Metropolis dynamics of a binary source with two bits of memory

A doubly infinite stationary sequence of bits continues with a 1 after 00, 01, 10 and 11 with probabilities 1/4, 1/3, 3/4 and 1/2. Each site flips at the rate min(1, new probability/old probability). Bound the generator's gap Δ in equilibrium.

All bounds are rounded outwards (lower ones down, upper ones up), and the certificate's g − Σa is rounded down. The percentage width comes from the printed bounds, as does the percentage after “at least”, which is rounded down.

Minus the generator is H = Σhᵢ, where hᵢ flips site i (the dot), and is a projector times the sum g of its two rates:
context | 0 → 1 | 1 → 0 | g
00·00 | 8/81 | 1 | 89/81
00·01 10·00 | 8/9 | 1 | 17/9
00·10 01·00 | 1/3 | 1 | 4/3
00·11 11·00 | 2/3 | 1 | 5/3
01·01 10·10 | 1 | 1/3 | 4/3
01·10 | 1/4 | 1 | 5/4
01·11 11·10 | 1/2 | 1 | 3/2
10·01 | 1 | 1/8 | 9/8
10·11 11·01 | 1 | 1/6 | 7/6
11·11 | 1 | 1 | 2

Path coupling gives Δ ≥ κ if a one-site difference between two copies always heals faster, by κ, than it spreads. It spreads to a neighbour at the difference of that neighbour's two flip rates. The worst contexts, one for each net rate:
context | healing rate | spreading rates at offsets −2,−1,1,2 | net
0000·1011 | 4/3 | 64/81, 2/9, 2/3, 1/2 | −137/162
1110·0111 | 9/8 | 5/6, 1/6, 1/6, 5/6 | −7/8
0000·0000 | 89/81 | 64/81, 19/81, 19/81, 64/81 | −77/81
0101·0101 | 4/3 | 1/4, 2/3, 1/2, 7/8 | −23/24
1010·1011 | 4/3 | 7/8, 1/2, 2/3, 1/2 | −29/24
So it fails.

On 2 free sites (in parentheses) between fixed ones, the slowest blocks of H are
00(00,01,10,11)00: [[16,−8,−8,0], [−81,108,0,−27], [−81,0,108,−27], [0,−81,−81,162]]/81, characteristic polynomial x(3x − 4)(243x² − 858x + 598), eigenvalues 0, 0.956, 4/3, 2.58
00(00,01,10,11)01 (and 1 more with this spectrum): [[80,−72,−8,0], [−81,108,0,−27], [−81,0,162,−81], [0,−81,−27,108]]/81, characteristic polynomial x(729x³ − 4122x² + 7338x − 4070), eigenvalues 0, 1.12, 1.88, 2.66
01(00,01,10,11)10: [[12,−6,−6,0], [−2,5,0,−3], [−2,0,5,−3], [0,−6,−6,12]]/6, eigenvalues 0, 5/6, 2, 17/6
01(00,01,10,11)11 (and 1 more with this spectrum): [[12,−6,−6,0], [−1,4,0,−3], [−2,0,8,−6], [0,−6,−6,12]]/6, characteristic polynomial x(x − 2)(9x² − 36x + 26), eigenvalues 0, (6 − √10)/3, 2, (6 + √10)/3
10(00,01,10,11)01: [[16,−8,−8,0], [−9,18,0,−9], [−9,0,18,−9], [0,−3,−3,6]]/9, characteristic polynomial x(x − 2)(27x² − 120x + 98), eigenvalues 0, (20 − √106)/9, 2, (20 + √106)/9

On 3 free sites, the slowest blocks of H are
00(000,001,010,011,100,101,110,111)00: [[96,−32,−32,0,−32,0,0,0], [−324,720,0,−108,0,−288,0,0], [−324,0,540,−108,0,0,−108,0], [0,−324,−324,864,0,0,0,−216], [−324,0,0,0,720,−288,−108,0], [0,−324,0,0,−324,729,0,−81], [0,0,−324,0,−324,0,864,−216], [0,0,0,−324,0,−324,−324,972]]/324, eigenvalues 0, 0.753, 1.26, (22 − √31)/9, 2.36, …
01(000,001,010,011,100,101,110,111)10: [[40,−8,−24,0,−8,0,0,0], [−24,72,0,−24,0,−24,0,0], [−3,0,15,−6,0,0,−6,0], [0,−4,−24,40,0,0,0,−12], [−24,0,0,0,72,−24,−24,0], [0,−8,0,0,−8,40,0,−24], [0,0,−24,0,−4,0,40,−12], [0,0,0,−24,0,−24,−24,72]]/24, characteristic polynomial x(6x² − 28x + 29)(6x² − 28x + 27)(72x³ − 501x² + 944x − 470), eigenvalues 0, 0.795, (14 − √34)/6, (14 − √22)/6, 1.95, …

A short certificate, checked exactly, is M = 0.5{h₁,h₂} + 0.5{h₂,h₃} + {h₁,h₃} + ΣᵢΣ_P aᵢ(P) g(P) Pᵢ ≥ 0, where h = Σg(P) P, with one projector P for each context:
context | g | a₁, a₂, a₃ | g − Σa
00·00 | 89/81 | 0.4, 0.1, 0.36 | 0.238
00·01 | 17/9 | 1, −0.07, 0.72 | 0.238
00·10 | 4/3 | 0.6, 0.3, 0.2 | 0.233
00·11 | 5/3 | 0.4, 0.4, 0.63 | 0.236
01·00 | 4/3 | 0.25, 0.3, 0.55 | 0.233
01·01 | 4/3 | 0.9, 0, 0.2 | 0.233
01·10 | 5/4 | 0.55, −0.04, 0.51 | 0.23
01·11 | 3/2 | 0.35, 0.4, 0.52 | 0.23
10·00 | 17/9 | 0.75, −0.05, 0.95 | 0.238
10·01 | 9/8 | 0.5, −0.1, 0.49 | 0.235
10·10 | 4/3 | 0.15, 0, 0.95 | 0.233
10·11 | 7/6 | 0.2, 0, 0.73 | 0.236
11·00 | 5/3 | 0.6, 0.4, 0.43 | 0.236
11·01 | 7/6 | 0.7, 0.05, 0.18 | 0.236
11·10 | 3/2 | 0.5, 0.4, 0.37 | 0.23
11·11 | 2 | 0.5, 0.8, 0.47 | 0.23
The anticommutators have total weight 1 at each distance up to 2, as in H², and farther terms commute and have products ≥ 0. So the translates of M add up to at most H² − 0.23H, and Δ ≥ 0.23.

The transfer matrix on 00, 01, 10, 11 is [[9,3,0,0], [0,0,8,4], [3,9,0,0], [0,0,6,6]]/12. From (x − 1)(24x³ − 6x² − 9x + 2) = 0 its top eigenvalue is 1, with left vector (3, 3, 3, 2) and right (1, 1, 1, 1). So P(000) = 9/44, P(001) = 3/44, P(010) = 2/11, P(011) = 1/11, P(100) = 3/44, P(101) = 9/44, P(110) = 1/11, P(111) = 1/11.

Upper bounds. A test function Σₓe^(ikx)uₓ gives Δ ≤ f/S, its Dirichlet form over its variance, per site. Below, [w] is 1 where the string w occurs and 0 elsewhere. For u = [0] at k = π, f sums probability × rate × |change|² over one direction of each move that contributes: 00(1→0) 3/44 × 1 × 1; 10(1→0)00 3/88 × 1 × 1; 10(1→0)01 9/88 × 1/8 × 1; 10(1→0)10 3/88 × 1/3 × 1; 10(1→0)11 3/88 × 1/6 × 1; 1(1→0)00 1/44 × 1 × 1; 1(1→0)1 1/11 × 1 × 1; 01(1→0)01 3/88 × 1/3 × 1; 11(1→0)01 3/88 × 1/6 × 1. S is the Fourier sum of the covariances at all distances, and both come from unrounded values. The best few distinct bounds from each length of string, with k the best multiple of π/2 or π/3 for each u:
u | mean | covariance at distance 0, 1, … | k | S | f | Δ ≤
[0] | 6/11 | 30/121, −3/121, 43/484 | π | 126/209 | 185/704 | 0.436
[00] | 3/11 | 24/121, 63/484, 153/1936 | 0 | 1194/1331 | 79/176 | 0.501
[01] | 3/11 | 24/121, −9/121, 15/242 | π | 12/19 | 241/704 | 0.543
[000] | 9/44 | 315/1936, 27/242, 567/7744 | 0 | 0.779 | 305/704 | 0.557
[101] | 9/44 | 315/1936, −81/1936, 117/1936 | π | 1629/3344 | 43/176 | 0.502
[0000] | 27/176 | 0.130, 0.0915, 243/3872, 0.0412 | 0 | 0.6595 | 281/704 | 0.606
Optimizing u on 3, 4, 5, 7, 9 sites (4, 8, 16, 64, 256 parameters, 0.5 s) gives Δ ≤ 0.431, 0.431, 0.425, 0.424, 0.424 at k = π.

Lower bounds. Let εₘ be the least nonzero level of m consecutive terms with the worst fixed boundary. Terms more than 2 apart commute, so their products are ≥ 0, and ‖h‖ ≤ 2. Squaring the block and adding its translates, as Knabe did, then gives Δ ≥ (mεₘ − 2² × 2)/(m − 2), which no length below makes positive. More flexibly, a semidefinite program makes Σᵢⱼhᵢhⱼ/(m − |i − j|) − γΣhᵢ/m + Y⊗1 − 1⊗Y ≥ 0 on the block, where Y acts on the excited states of m − 1 terms, within each class of strings that they connect. Over all translates Y cancels and only distant products are missing, so H² ≥ γH and Δ ≥ γ.
m | largest matrix | εₘ ≥ | that boundary | unknowns in Y | γ | seconds
3 | 8 | 0.7534 | 00…00 | 96 | 0.314 | 0.06
4 | 16 | 0.6451 | 01…10 | 448 | 0.365 | 0.1
5 | 32 | 0.5976 | 00…00 | 1920 | 0.401 | 2
6 | 64 | 0.5504 | 11…11 | 7936 | 0.411 | 57
7 | 128 | 0.5220 | 11…11 | – | not run | 0.1
8 | 256 | 0.4998 | 11…11 | – | not run | 0.6

What mattered at m = 5. Each version of that inequality is limited by a worst block state (uncertified), whose products at distance 0, 1, … add up to about the best γ, in units of its energy. With Y = 0 it has 20, 10, 40, 10, 20% of its energy on successive terms, whereas Y forces equal shares.
version | % of its energy in the leading contexts | products by distance | γ
Y = 0 | 00·00: 52, 00·01: 14, 10·00: 14, 00·10: 6, the rest: 14 | 1.378, −0.141, −1.086, 0.006, 0.006 | 0.163
no products beyond distance 2 | 00·00: 41, 00·01: 14, 10·00: 14, 10·01: 10, the rest: 21 | 1.377, −0.078, −0.974 | 0.324
full | 00·00: 18, 00·01: 14, 10·00: 14, 10·01: 11, the rest: 43 | 1.479, −0.183, −0.926, 0.015, 0.016 | 0.401

So 0.411 ≤ Δ ≤ 0.424, a width of 3.1% of the upper bound. The level ε₈ exceeds Δ by at least 17%.